A quantum dot of 21 unit cubes in three layers

Layer 1:
· · A ·
B C D ·
E F G ·
H I · ·

Layer 2:
· · · ·
· J K L
M N O P
· Q R ·

Layer 3:
· · · ·
· · · ·
S T U ·
· · · ·

Layers are stacked along z, with x to the right and y up the page. Bound the lowest eigenvalue λ of the continuum −∇² in the union of A to U, with ψ = 0 on its surface. Which shared faces matter most to the lower bound?

Bounds are rounded outwards (lower ones down, upper ones up). Gaps and losses come from the printed bounds.

Enlarging the dot lowers λ, so the enclosing 4×4×3 box gives λ ≥ π²(1/16 + 1/16 + 1/9) ≥ 2.330. The ball of the same volume 21, with a radius just under 1.7115, lies lower too (Faber–Krahn), so λ ≥ π²/1.7115² ≥ 3.369. Along a wall-to-wall chord of length ℓ, the kinetic energy is at least π²/ℓ² per unit probability. Summed over the axis-parallel chords through a point, 1/ℓ² is 1/16 + 1/9 + 1/9 = 41/144 in N and O; 1/9 + 1/9 + 1/9 = 1/3 in E, F and G; 1/9 + 1/9 + 1/4 = 17/36 in C, D, J and K; 1/9 + 1/4 + 1/4 = 11/18 in I and Q; 1/16 + 1/9 + 1 = 169/144 in M; 1/9 + 1/9 + 1 = 11/9 in B, S, T and U; and no less in A, H, L, P and R. So λ ≥ 41π²/144 ≥ 2.810.

A plane section, which costs at least its own lowest level (certified separately), can replace two of the chords. Each cube then pays for its section and for the chord normal to it.

normal | sections and their lower bounds | a cheapest cube | λ ≥
x | CFIJNQT 3.26; ADGKORU 4.16; BEHMS 8.00; LP 12.33 | N: 3.26 + π²/16 | 3.87
y | EFGMNOPSTU 2.10; BCDJKL 4.49; HIQR 8.58; A 19.73 | E: 2.10 + π²/9 | 3.19
z | JKLMNOPQR 2.57; ABCDEFGHI 2.68; STU 10.96 | M: 2.57 + π²/9 | 3.66

The inscribed 2×2×2 box CDFGJKNO gives λ ≤ 3π²/4 ≤ 7.403. A better trial state mixes the normalized ground states of four boxes, each extended by zero: u₁ on CDFGJKNO (2×2×2, level 7.403), u₂ on EFGMNOSTU (3×1×3, level 12.07), u₃ on BCEFHI (2×3×1, level 13.44) and u₄ on CFIJNQ (1×3×2, level 13.44). Where they overlap, (∫uᵢuⱼ, ∫∇uᵢ·∇uⱼ) is (0.394, 1.84) for u₁u₂; (0.154, 0.170) for u₁u₃; (0.486, 2.94) for u₁u₄; (0.207, 0.684) for u₂u₃; (0.415, 1.37) for u₂u₄; (0.360, 2.18) for u₃u₄. These are rounded to the safe side, and ψ = 10u₁ + 2u₂ + 2u₃ + u₄ has ∫ψ² ≥ 145.396 and ∫|∇ψ|² ≤ 1014.652, so λ ≤ 6.979.

Hersch's method gives each shared face its own number p, and adds p∫ψ² over that face to the energy on one side and −p∫ψ² on the other, which changes nothing in total. Each cube then separates into intervals with these Robin coefficients at their ends (∞ at walls), and λ is at least the lowest cube's level. The table gives each interval's two coefficients and its ground state, with rounded constants and coordinates measured within the cube, and adds up the exact levels, each rounded down.

cube | x ends: ground state | y | z | level ≥
A | (∞, ∞): sin(πx) | (−3.8, ∞): sinh(3.80(1−y)) | (∞, ∞): sin(πz) | 9.86 − 14.42 + 9.86 = 5.30
B | (∞, −2): sinh(1.92x) | (−1.3, ∞): sinh(0.978(1−y)) | (∞, ∞): sin(πz) | −3.67 − 0.96 + 9.86 = 5.23
C | (2, 0): cos(1.08(1−x)) | (−0.5, ∞): sin(1.17(1−y)) | (∞, 0.1): sin(1.63z) | 1.15 + 1.35 + 2.66 = 5.16
D | (0, ∞): cos(πx/2) | (−0.4, 3.8): sin(0.924(1−y) + 0.24) | (∞, −0.3): sin(1.35z) | 2.46 + 0.85 + 1.82 = 5.13
E | (∞, −1.3): sinh(0.978x) | (1.4, 1.3): cos(1.48y − 0.76) | (∞, 0.9): sin(1.99z) | −0.96 + 2.18 + 3.97 = 5.19
F | (1.3, 0.6): cos(1.25x − 0.80) | (1.4, 0.5): cos(1.23y − 0.85) | (∞, −0.2): sin(1.43z) | 1.56 + 1.52 + 2.05 = 5.13
G | (−0.6, ∞): sin(1.05(1−x)) | (∞, 0.4): sin(1.79y) | (∞, −0.7): sin(0.921z) | 1.10 + 3.20 + 0.84 = 5.14
H | (∞, −1.9): sinh(1.80x) | (∞, −1.4): sinh(1.14y) | (∞, ∞): sin(πz) | −3.24 − 1.31 + 9.86 = 5.31
I | (1.9, ∞): sin(2.27(1−x)) | (∞, −1.4): sinh(1.14y) | (∞, −0.5): sin(1.17z) | 5.14 − 1.31 + 1.35 = 5.18
J | (∞, 0.3): sin(1.74x) | (−1, ∞): (1−y) | (−0.1, ∞): sin(1.50(1−z)) | 3.03 + 2.26 = 5.29
K | (−0.3, 2.4): sin(0.891(1−x) + 0.36) | (−0.5, ∞): sin(1.17(1−y)) | (0.3, ∞): sin(1.74(1−z)) | 0.79 + 1.35 + 3.03 = 5.17
L | (−2.4, ∞): sinh(2.36(1−x)) | (−0.7, ∞): sin(0.921(1−y)) | (∞, ∞): sin(πz) | −5.56 + 0.84 + 9.86 = 5.14
M | (∞, −2.1): sinh(2.03x) | (∞, ∞): sin(πy) | (−0.9, 1.6): sinh(0.777(1−z) + 0.53) | −4.12 + 9.86 − 0.61 = 5.13
N | (2.1, 0.2): sin(1.21x + 0.52) | (1.7, 1): cos(1.46y − 0.86) | (0.2, 2.4): sin(1.25(1−z) + 0.48) | 1.46 + 2.13 + 1.56 = 5.15
O | (−0.2, 2.9): sin(1.04(1−x) + 0.34) | (2.1, 0.5): sin(1.35y + 0.57) | (0.7, 2.7): sin(1.50(1−z) + 0.51) | 1.07 + 1.82 + 2.25 = 5.14
P | (−2.9, ∞): sinh(2.88(1−x)) | (∞, 0.7): sin(1.92y) | (∞, ∞): sin(πz) | −8.31 + 3.68 + 9.86 = 5.23
Q | (∞, 1.1): sin(2.06x) | (∞, −1.7): sinh(1.55y) | (0.5, ∞): sin(1.84(1−z)) | 4.24 − 2.42 + 3.37 = 5.19
R | (−1.1, ∞): sinh(0.553(1−x)) | (∞, −2.1): sinh(2.03y) | (∞, ∞): sin(πz) | −0.31 − 4.12 + 9.86 = 5.43
S | (∞, −1.7): sinh(1.55x) | (∞, ∞): sin(πy) | (−1.6, ∞): sinh(1.43(1−z)) | −2.42 + 9.86 − 2.04 = 5.40
T | (1.7, 0): cos(1.03(1−x)) | (∞, ∞): sin(πy) | (−2.4, ∞): sinh(2.36(1−z)) | 1.05 + 9.86 − 5.56 = 5.35
U | (0, ∞): cos(πx/2) | (∞, ∞): sin(πy) | (−2.7, ∞): sinh(2.67(1−z)) | 2.46 + 9.86 − 7.16 = 5.16

Hence λ ≥ 5.13, set by D, F and M, which beats the planes' 3.87. Subdividing tightens this. Each row below uses the optimal p on its grid for the lower bound, and Rayleigh–Ritz with piecewise triquadratic functions for the upper one. Graded parts grow as 1:3:5 from both ends.

parts per side | numbers p | functions | lower | upper | gap/upper | time
1 | 33 | 69 | 5.18 | 5.95 | 13% | 10 ms
2 equal | 384 | 907 | 5.35 | 5.84 | 8.4% | 70 ms
4 equal | 3552 | 8919 | 5.54 | 5.79 | 4.3% | 1.3 s
4 graded | 3552 | 8919 | 5.61 | 5.77 | 2.8% | 1.3 s
6 graded | 12528 | 32099 | 5.677 | 5.759 | 1.4% | 12 s

The undivided cubes give 5.184 with optimal p. Here one face at a time is held at p = 0, a plain Neumann cut, and the others are re-optimized.

face | size of its best p | λ ≥ | loss
N–T | 2.44 | 4.845 | 0.339
O–U | 2.70 | 4.856 | 0.328
M–N | 2.14 | 4.866 | 0.318
N–Q | 1.68 | 4.875 | 0.309
O–R | 2.17 | 4.933 | 0.251
O–P | 2.89 | 4.949 | 0.235
J–N | 1.00 | 4.995 | 0.189
F–I | 1.45 | 5.039 | 0.145
E–F | 1.27 | 5.052 | 0.132
G–O | 0.77 | 5.085 | 0.099
K–L | 2.44 | 5.102 | 0.082
A–D | 3.82 | 5.103 | 0.081
B–C | 1.98 | 5.113 | 0.071
K–O | 0.58 | 5.122 | 0.062

No other face costs more than the last row. The largest p, 3.82 at A–D, isn't the most needed: its two cubes hold 5.7% of the best trial state, and those of N–T hold 24%.